Two-sided bounds on the ionization energies of hydrogen selenide

Hydrogen selenide, H₂Se, lies in the yz plane, with z pointing from Se along the bisector of its two equal bonds. It has Se–H = 1.48 Å and ∠HSeH = 91°. Ĥ is the Coulomb Hamiltonian of 8 electrons (28 more are frozen) in 6 orbitals: 8a₁² 4b₂² 9a₁² 4b₁² of Hartree–Fock (RHF) in cc-pVDZ, and the 2 virtual combinations closest to the STO-3G space. Its rounded integrals define a finite-basis problem, not the continuum one. Energies are in eV, with totals counted from E(RHF) = −2400.971 Eh. The Fock levels are 8a₁ −25.16 (77% on Se), 4b₂ −14.90 (53% on H), 9a₁ −12.89 (76% on Se), 4b₁ −9.67 (100% on Se), 5b₂ 7.84 (52% on Se) and 10a₁ 10.34 (54% on H). Percentages are uncertified weights of orbitals on sets of like atoms and, below, of vectors in excitations i → a of the RHF determinant (only the largest are listed).

ψ is the lowest of 37 ¹A₁ states (in C₂v). Bound the vertical ionization energies I₁ ≤ I₂ ≤ …, counted within each symmetry, to ²B₁, ²A₁ and ²B₂ states of H₂Se⁺ in the same orbitals, with trial spaces of up to n + 1 holes and n particles (1h, 2h1p, …) and sharp floors under higher levels. Bounds are rounded outwards. Widths are taken from the printed bounds; other table entries, intermediate steps and diagnostics use unrounded values.

As exceptions, the intervals for I + ε and comparisons between bounds come from the printed numbers. In the tables, the Ritz value θ₁ is an upper bound, and so is rounded up.

A converged Temple bound fixes ψ's energy at −0.9440. Counted from there, Ritz values θ_j are upper bounds on I_j. Let W be the Gram matrix of their residuals, with W₁₁ = σ₁². Let β_m be level m + 1, rounded down after an untimed diagonalization and proved by a Cholesky factorization, so that I_(m+1) ≥ β_m. If θ_m < β_m, the eigenvalues of the m×m matrix θ_j δ_jk − W_jk/√((β_m − θ_j)(β_m − θ_k)) are lower bounds on I₁ to I_m (Lehmann; Temple for m = 1).

²B₁ has 49 states, beginning with 96% 4b₁ hole, 73% 4b₂ 4b₁ → 5b₂, 55% 9a₁ 4b₁ → 10a₁ and 63% 9a₁ 4b₁ → 10a₁, and β₁ = 20.80, β₂ = 23.30 and β₃ = 23.93. The bare 4b₁ hole has θ = 9.674 + 0.944, and 23% of its variance is from 2h1p terms; its largest part is 20% 4b₂ 9a₁ 4b₁ → 5b₂ 10a₁. At 2h1p, θ₁ = 10.178, θ₂ = 21.638, W₁₁ = 25.85, W₂₂ = 25.18 and |W₁₂| = 1.996. Temple gives I₁ ≥ 10.178 − 25.85/(20.80 − 10.178) ≈ 7.74. For m = 2 the diagonal is 10.178 − 25.85/13.122 = 8.21 and 21.638 − 25.18/1.662 = 6.49, and the coupling 1.996/√(13.122×1.662) = 0.427, so I₁ ≥ 6.39 and I₂ ≥ 8.30.
space | size | ms | θ₁ | σ₁ | I₁ ≥ (m = 1) | I₁ ≥ (m = 2) | I₁ ≥ (m = 3) | I₂ without β₁
1h | 1 | 0.5 | 10.62 | 6.22 | 6.82 | – | – | –
2h1p | 7 | 0.7 | 10.18 | 5.08 | 7.74 | 6.39 | – | [8.30, 21.64]
3h2p | 27 | 0.8 | 9.39 | 1.23 | 9.25 | 9.27 | 8.90 | [15.35, 21.19]
4h3p | 44 | 1 | 9.370 | 0.791 | 9.314 | 9.324 | 9.324 | [20.70, 20.81]
At 3h2p, m = 3 is 3.5 times looser than Temple.

²A₁ has 59 states, beginning with 96% 9a₁ hole, 75% 4b₁² → 10a₁, 44% 8a₁ hole and 33% 9a₁² → 10a₁, and β₁ = 20.87, β₂ = 22.98 and β₃ = 25.56. The bare 9a₁ hole has θ = 12.892 + 0.944, and 40% of its variance is from 2h1p terms; its largest part is 16% 4b₂² 9a₁ → 5b₂². At 2h1p, Temple gives I₁ ≥ 13.249 − 4.255²/(20.87 − 13.249) ≈ 10.87.
space | size | ms | θ₁ | σ₁ | I₁ ≥ (m = 1) | I₁ ≥ (m = 2) | I₁ ≥ (m = 3) | I₃ without β₂
1h | 2 | 0.6 | 13.84 | 5.86 | 8.94 | – | – | –
2h1p | 12 | 0.7 | 13.25 | 4.26 | 10.87 | −92.79 | −2.85 | [14.98, 24.15]
3h2p | 35 | 1 | 12.729 | 0.990 | 12.607 | 12.632 | 12.651 | [20.52, 23.20]
4h3p | 53 | 1 | 12.715 | 0.414 | 12.693 | 12.697 | 12.701 | [22.84, 23.00]
At 4h3p, m = 3 is 1.6 times as tight as Temple. At 2h1p, m = 2 is 45 times looser than Temple.

²B₂ has 56 states, beginning with 95% 4b₂ hole, 91% 4b₁² → 5b₂, 67% 9a₁² → 5b₂ and 43% 4b₂² → 5b₂, and β₁ = 18.92, β₂ = 24.17 and β₃ = 27.85. The bare 4b₂ hole has θ = 14.896 + 0.944, and 44% of its variance is from 2h1p terms; its largest part is 17% 8a₁ 9a₁ → 5b₂. At 2h1p, Temple gives I₁ ≥ 15.221 − 4.022²/(18.92 − 15.221) ≈ 10.84.
space | size | ms | θ₁ | σ₁ | I₁ ≥ (m = 1) | I₁ ≥ (m = 2) | I₁ ≥ (m = 3)
1h | 1 | 0.8 | 15.85 | 5.38 | 6.43 | – | –
2h1p | 11 | 0.9 | 15.23 | 4.02 | 10.84 | 10.35 | 13.88
3h2p | 33 | 0.9 | 14.756 | 0.921 | 14.551 | 14.655 | 14.687
4h3p | 51 | 1 | 14.740 | 0.363 | 14.708 | 14.725 | 14.729
At 2h1p, m = 3 is 3.3 times as tight as Temple.

The best bounds, including those from β, compare with Koopmans' theorem (ε is the Fock level, as rounded) as follows, for the distinct tabulated levels enclosed to within 2 eV:
state | largest part | I | width/I | Koopmans' −ε | I + ε
1 ²B₁ | 96% 4b₁ hole | [9.324, 9.370] | 0.49% | 9.67 | [−0.346, −0.300]
1 ²A₁ | 96% 9a₁ hole | [12.701, 12.715] | 0.11% | 12.89 | [−0.189, −0.175]
1 ²B₂ | 95% 4b₂ hole | [14.729, 14.740] | 0.075% | 14.90 | [−0.171, −0.160]
2 ²B₁ | 73% 4b₂ 4b₁ → 5b₂ | [20.80, 20.81] | 0.048% | – | –
3 ²A₁ | 44% 8a₁ hole | [22.98, 23.00] | 0.087% | – | –